Exactly solvable pieces for the spin-3/2 Heisenberg model on an eight-coordinated cubic net, J = (1, 1/2)

Spins 3/2 sit on an infinite eight-coordinated cubic net. Its 3D cell has six sites (A1 to A6), and A4(−1,0,0) is A4 shifted by (−1,0,0) cells. Each cell's 24 bonds form two symmetry classes:
class 1, J₁ = 1: A1–A2, A1–A4(−1,0,0), A1–A5, A1–A6, A2–A3(0,−1,0), A2–A4(1,0,0), A2–A5, A3–A4(1,1,0), A3–A5(0,−1,0), A3–A6(0,−1,−2), A4–A6(1,0,0), A5–A6(0,0,−2) (making separate nets)
class 2, J₂ = 1/2: A1–A2(−1,0,0), A1–A4, A1–A5(0,0,1), A1–A6(0,0,−1), A2–A3, A2–A4, A2–A5(0,−1,0), A3–A4(0,0,−1), A3–A5, A3–A6(1,0,−1), A4–A6(0,−1,−1), A5–A6(0,0,−1) (making a connected net)
H = Σ J Sᵢ·Sⱼ counts each bond once, with ħ = 1. Bound the ground-state energy per site, e.

Decimal bounds are rounded outwards (lower ones down, upper ones up). Gaps and percentages come from the printed numbers.

Let cₖ be the mean of ⟨S·S⟩ over class k. The classes have 2 and 2 bonds per site, so e = 2c₁ + c₂. An operator inequality on a small piece, averaged over its symmetry copies, constrains c₁ and c₂ in any state. Minimizing e under such constraints gives a lower bound. A piece's sites are numbered as listed, and a sum of spins shares its letter with its quantum number.

Single bonds allow −15/4 ≤ c₁, c₂ ≤ 9/4, so e ≥ −45/4, with the optimum c = (−15/4, −15/4).

Stars.
(a) On the four-arm star {A1, A2, A5, A6, A4(−1,0,0)}, K = S₂+S₃+S₄+S₅ and T = S₁+K give S₁·K = (1/2)T(T+1) − (1/2)K(K+1) − 15/8, with minimum −21/2 at (K, T) = (6, 9/2) (next −9 at (5, 7/2), then −15/2 at (4, 5/2)). Its four bonds of class 1 give 4c₁ ≥ −21/2, which the last optimum's −15 violates.
(b) On the eight-arm star {A1, A2, A4, A5, A6, A2(−1,0,0), A4(−1,0,0), A5(0,0,1), A6(0,0,−1)}, K = S₂+…+S₉ and T = S₁+K give S₁·K = (1/2)T(T+1) − (1/2)K(K+1) − 15/8, with minimum −39/2 at (K, T) = (12, 21/2) (next −18 at (11, 19/2), then −33/2 at (10, 17/2)). Its bonds 1–2, 1–4, 1–5, 1–7 (class 1) and 1–3, 1–6, 1–8, 1–9 (class 2) give 4c₁ + 4c₂ ≥ −39/2, which the last optimum's −30 violates.
By (a) and (b), e = (1/4)(4c₁) + (1/4)(4c₁ + 4c₂) ≥ −21/8 − 39/8 = −15/2, now at c = (−21/8, −9/4).

Simplices.
(c) On the triangle {A1, A2, A4}, T = S₁+S₂+S₃ gives S₁·S₂ + S₁·S₃ + S₂·S₃ = (1/2)T(T+1) − 45/8, with minimum −21/4 at T = 1/2 (next −15/4 at 3/2, then −5/4 at 5/2). Its bonds 1–2 (class 1) and 1–3, 2–3 (class 2) give c₁ + 2c₂ ≥ −21/4, which the last optimum's −57/8 violates.
(d) The triangle {A1, A2, A5} has the levels of (c). Its three bonds of class 1 give 3c₁ ≥ −21/4, which the last optimum's −63/8 violates.
By (c) and (d), e = (1/2)(c₁ + 2c₂) + (1/2)(3c₁) ≥ −21/8 − 21/8 = −21/4, now at c = (−7/4, −7/4).

Complete multipartite pieces gain nothing, as c = (−7/4, −7/4) still satisfies both inequalities kept for these pieces: 2c₁ + 2c₂ ≥ −12, from equal weights on the square {A1, A2, A4, A5} (opposite corners first); and 4c₂ ≥ −12, from equal weights on the square {A1, A3(−1,0,0), A2(−1,0,0), A6(0,0,−1)} (opposite corners first).

Pieces with weighted inner bonds.
(e) On the bow tie {A1, A2, A5, A6, A4(−1,0,0)}, K = S₂+S₃, L = S₄+S₅, M = K+L and T = S₁+M give 4S₁·M + 3S₄·S₅ + 3S₂·S₃ = 2T(T+1) − 2M(M+1) + (3/2)L(L+1) + (3/2)K(K+1) − 30, with minimum −69/2 at (K, L, M, T) = (1, 1, 2, 1/2), (1, 2, 3, 3/2) and (2, 2, 4, 5/2) (next −63/2), up to swapping like groups of sites. Its six bonds of class 1, counted with their weights, give 22c₁ ≥ −69/2, which the last optimum's −77/2 violates.
(f) On the four-triangle windmill {A1, A2, A5, A4, A2(−1,0,0), A6, A4(−1,0,0), A5(0,0,1), A6(0,0,−1)}, K = S₂+S₃, L = S₄+S₅, M = S₆+S₇, N = S₈+S₉, P = K+L+M+N and T = S₁+P give 4S₁·P + 3S₈·S₉ + 3S₆·S₇ + 3S₄·S₅ + 3S₂·S₃ = 2T(T+1) − 2P(P+1) + (3/2)N(N+1) + (3/2)M(M+1) + (3/2)L(L+1) + (3/2)K(K+1) − 105/2, with minimum −63 at (K, L, M, N, P, T) = (1, 1, 1, 1, 4, 5/2), (1, 1, 1, 2, 5, 7/2), (1, 1, 2, 2, 6, 9/2), (1, 2, 2, 2, 7, 11/2) and (2, 2, 2, 2, 8, 13/2) (next −60), up to swapping like groups of sites. Its eight class-1 and four class-2 bonds, counted with their weights, give 28c₁ + 16c₂ ≥ −63, which the last optimum's −77 violates.
By (e) and (f), e = (1/88)(22c₁) + (1/16)(28c₁ + 16c₂) ≥ −69/176 − 63/16 = −381/88, now at c = (−69/44, −105/88).

Trial states give upper bounds.
Point the spins in a plane, with A1 at 0°, A2 at 120°, A3 at 0°, A4 at 240°, A5 at 240°, A6 at 120° in every cell. Then c₁ = (9/4)cos 120° and c₂ = (9/4)cos 120°, so e ≤ −27/8 = −3.375.
Put A4 and A5 down and A1, A2, A3 and A6 up in every cell. Then 8 of 12 and 8 of 12 bonds are antiparallel, so c = (−3/4, −3/4) and e ≤ −9/4 = −2.25.
On each antiparallel bond, with i up and j down, now apply exp(−2iθ SˣᵢSʸⱼ), and write s = sin θ, u = cos θ. These gates commute, and a partner of spin S shortens a site's mean spin by u^(2S). Summing 2S over a site's partners gives m = 12 (A1, A2, A3, A6) and 24 (A4, A5). With g = uᵐ⁻¹, a gated bond's ⟨S·S⟩ is multiplied by gᵢgⱼ + s(gᵢ + gⱼ), and any other's by u^(2S) for each partner that its ends don't share:
  c₁ = (3/4)u¹² − (3/2)u³⁴ − (3/2)su¹¹ − (3/2)su²³
  c₂ = (3/4)u¹² − (3/2)u³⁴ − (3/2)su¹¹ − (3/2)su²³
At s = 0.07, c ≈ (−0.85305, −0.85305) and e ≤ −2.5591.

Each row keeps the pieces above it, except in the last column. Gaps run from the exact fractions above to the −27/8 of the coplanar state, relative to its magnitude.
pieces added | inequalities kept for these pieces (the strongest for each left side) | e ≥ | gap | e ≥ from these and single bonds
single bonds | 4 | −11.2500 | 233% | −11.2500
stars | 7 | −7.5000 | 122% | −7.5000
simplices | 2 | −5.2500 | 56% | −5.2500
complete multipartite pieces | 2 | −5.2500 | 56% | −9.7500
pieces with weighted inner bonds | 83 | −4.3296 | 28% | −4.3296
The last column also rests on:
  for complete multipartite pieces, e = c₁ + (1/2)(2c₁ + 2c₂) ≥ −15/4 − 6 = −39/4
Of the inequalities kept in all rows together, 86 aren't printed above, as no bound in the table needs them.

So −4.3296 ≤ e ≤ −3.3750. The coplanar state, with c = (−9/8, −9/8), leaves slack 39/4 in (e) and 27/2 in (f). Multiplied by 1/88 and 1/16, that is 12% and 88% of the gap of 21/22. With e ≤ −27/8, single bonds and the lettered inequalities force −1.569 ≤ c₁ ≤ −0.500; −2.375 ≤ c₂ ≤ −0.238.

Varying J₂ alone also uses:
  2c₁ + 8c₂ ≥ −33/2, from weights 2 (1–2, 1–3, 1–4, 1–5) and 1 (2–3, 4–5) on the bow tie {A1, A4, A2(−1,0,0), A5(0,0,1), A6(0,0,−1)}
  16c₁ + 28c₂ ≥ −63, from weights 4 (1–2, 1–3, 1–4, 1–5, 1–6, 1–7, 1–8, 1–9) and 3 (2–3, 4–5, 6–7, 8–9) on the four-triangle windmill {A1, A2, A4, A5, A6(0,0,−1), A6, A5(0,0,1), A2(−1,0,0), A4(−1,0,0)}
The bound is then a broken line:
J₂ | optimal c | e ≥
0 to 4/7 | (−69/44, −105/88) | −69/22 − (105/44)J₂
4/7 to 7/4 | (−63/44, −63/44) | −63/22 − (63/22)J₂
7/4 to 2 | (−7/12, −23/12) | −7/6 − (23/6)J₂